Confining the equilibrium size of ¹Σg⁺ in two electrons on four charges 3/4 (line with spacings R, 3R/2 and R)

Two electrons move in the continuum around fixed point charges: X(1), X(2), X(3) and X(4) lie on a line in that order, with spacings R, 3R/2 and R. In atomic units Ĥ = h₁ + h₂ + 1/r₁₂ + C/R, with h = −∇²/2 − (3/4)/r_X(1) − (3/4)/r_X(2) − (3/4)/r_X(3) − (3/4)/r_X(4). Here C/R is the centres' exact repulsion, so C is 2·(9/16)/1 + (9/16)/1.5 + 2·(9/16)/2.5 + (9/16)/3.5 ≈ 2.111. The point group is D∞h, of whose rotations about the z axis only multiples of 45° are used to sort the states. E(R) is the lowest level in ¹Σg⁺ (totally symmetric). Where is its minimum, with the shape held fixed?

Bounds are rounded outwards (lower ones down, upper ones up), C is rounded down in the bound for small R, and each chord's constant term comes from its rounded slope. Gaps and percentages come from the printed numbers, and the gaps are rounded up.

At each size, h is replaced by certified lower bounds on its levels, and 1/r₁₂ by the smaller (Q r₁₂ Q)⁻¹ on a set Q of orbital pairs. That is Bazley's lower bound on E, and it also gives a ρ below the next level. A normalized ψ of K correlated Gaussians gives the upper bound λ, with residual r = (Ĥ − λ)ψ. For a shift c that makes Ĥ + c positive, (Ĥ − E)(Ĥ − ρ)/(Ĥ + c) ≥ 0. This weighted form of Temple's inequality puts E within the gap μ(ρ + c)/(ρ − λ) of λ, for a certified μ ≥ ⟨r|(Ĥ + c)⁻¹|r⟩, rounded up far enough to cover the rounding of λ. An uncertified scan with a small basis locates the well and guides the choice of sizes. At R = 1.89, where ρ = −0.526 and c = 2.194:

K | λ | weighted gap
8 | −0.7965 | 0.0149·1.668/0.2705 ≤ 0.0919
16 | −0.8015 | 0.00351·1.668/0.2755 ≤ 0.0213
32 | −0.80275 | 0.000570·1.668/0.27675 ≤ 0.00344
64 | −0.802950 | 6.22×10⁻⁵·1.668/0.276950 ≤ 0.000375
128 | −0.8029708 | 5.88×10⁻⁶·1.668/0.2769708 ≤ 0.0000355
256 | −0.80297263 | 5.47×10⁻⁷·1.668/0.27697263 ≤ 0.00000330

The well's lowest upper bound is U = −0.80297263, at R = 1.89. Other sizes, each with its own c, can do with fewer Gaussians where they lie well above that:

R | Bazley | ρ | K | λ | weighted gap | best lower bound L | seconds
0.9 | −0.6232 | 0.183 | 16 | −0.6017 | 0.00290·3.138/0.7847 ≤ 0.0116 | −0.6133 | 6.9
1.45 | −0.7925 | −0.398 | 64 | −0.784861 | 6.07×10⁻⁵·1.917/0.386861 ≤ 0.000301 | −0.785162 | 14
1.72 | −0.8058 | −0.492 | 128 | −0.8008758 | 5.33×10⁻⁶·1.731/0.3088758 ≤ 0.0000299 | −0.8009057 | 24
1.83 | −0.8067 | −0.516 | 256 | −0.80272572 | 4.95×10⁻⁷·1.681/0.28672572 ≤ 0.00000291 | −0.80272863 | 72
1.869 | −0.8067 | −0.522 | 256 | −0.80294012 | 5.15×10⁻⁷·1.679/0.28094012 ≤ 0.00000308 | −0.80294320 | 73
1.882 | −0.8067 | −0.524 | 256 | −0.80296681 | 5.31×10⁻⁷·1.665/0.27896681 ≤ 0.00000317 | −0.80296998 | 71
1.89 | −0.8067 | −0.526 | 256 | −0.80297263 | 5.47×10⁻⁷·1.668/0.27697263 ≤ 0.00000330 | −0.80297593 | 67
1.902 | −0.8071 | −0.530 | 256 | −0.80296662 | 5.49×10⁻⁷·1.651/0.27296662 ≤ 0.00000333 | −0.80296995 | 69
1.915 | −0.8070 | −0.531 | 256 | −0.80294066 | 5.37×10⁻⁷·1.657/0.27194066 ≤ 0.00000328 | −0.80294394 | 58
1.955 | −0.8065 | −0.537 | 256 | −0.80274009 | 5.70×10⁻⁷·1.634/0.26574009 ≤ 0.00000351 | −0.80274360 | 66
2.07 | −0.8045 | −0.548 | 128 | −0.8012686 | 5.66×10⁻⁶·1.623/0.2532686 ≤ 0.0000363 | −0.8013049 | 23
2.4 | −0.7939 | −0.569 | 64 | −0.791819 | 6.30×10⁻⁵·1.542/0.222819 ≤ 0.000436 | −0.792255 | 11
3.5 | −0.7412 | −0.584 | 8 | −0.7349 | 0.0121·1.523/0.1509 ≤ 0.1222 | −0.7412 | 6.1
7.5 | −0.6193 | −0.599 | 8 | −0.6122 | 0.00777·1.69/0.0132 ≤ 0.9948 | −0.6193 | 7.9
16 | −0.5830 | −0.583 | 8 | −0.58263 | no bound | −0.5830 | 16

Scaling lengths by R turns R²Ĥ into a kinetic energy plus R times a fixed potential, so R²E is concave and lies above its chords. Between sizes a and b, R²(E − U) is therefore at least its own chord less |U|(R − a)(b − R). Give each size with L > U the reach w = R√((L − U)/|U|), rounded down. By Cauchy–Schwarz, E stays above U between two sizes whose reaches add up to more than the step between them:

R | L − U | w | w + next w, against the step
0.9 | 0.18967263 | 0.437 | 0.652 > 0.55
1.45 | 0.01781063 | 0.215 | 0.3022 > 0.27
1.72 | 0.00206693 | 0.0872 | 0.1191 > 0.11
1.83 | 0.00024400 | 0.0319 | 0.0432 > 0.039
1.869 | 0.00002943 | 0.0113 | 0.01471 > 0.013
1.882 | 0.00000265 | 0.00341 | —
1.89 | −0.00000330 | no reach | —
1.902 | 0.00000268 | 0.00347 | 0.01487 > 0.013
1.915 | 0.00002869 | 0.0114 | 0.0444 > 0.04
1.955 | 0.00022903 | 0.033 | 0.1273 > 0.115
2.07 | 0.00166773 | 0.0943 | 0.3713 > 0.33
2.4 | 0.01071763 | 0.277 | 1.247 > 1.1
3.5 | 0.06177263 | 0.97 | 4.55 > 4
7.5 | 0.18367263 | 3.58 | 11.95 > 8.5
16 | 0.21997263 | 8.37 | —

For small R, uniting the centres and dropping the electrons' repulsion (1s², charge 3) gives E ≥ −9 + 2.1107/R, which is at least 1.55 up to R = 0.2. Its reach there is 0.342, and 0.779 > 0.7 joins it to R = 0.9. For large R, the lowest level of h is above −0.3783 at R = 16 and never falls on stretching (Lieb and Simon), so from there on E ≥ −0.7566 > U. Over all R, then, E is lowest between R = 1.882 and 1.902 (±0.53%). The chords there, rounded down to R²E ≥ 2.86114817 − 3.03145952R and 2.88311458 − 3.04308196R, keep E above −0.8029772 and −0.8029813, so that minimum is in [−0.8029813, −0.80297263]. The minimum is between 0.24047263 and 0.2404813 below separated centres with one 1s electron on a charge 3/4 and one 1s electron on another charge 3/4 (−9/32 − 9/32 = −0.5625), a depth known to ±0.0018%. Other ways of breaking up, or of changing shape, may lie lower. Bazley's bounds alone first exceed U at R = 1.45 and 2.4, going outwards.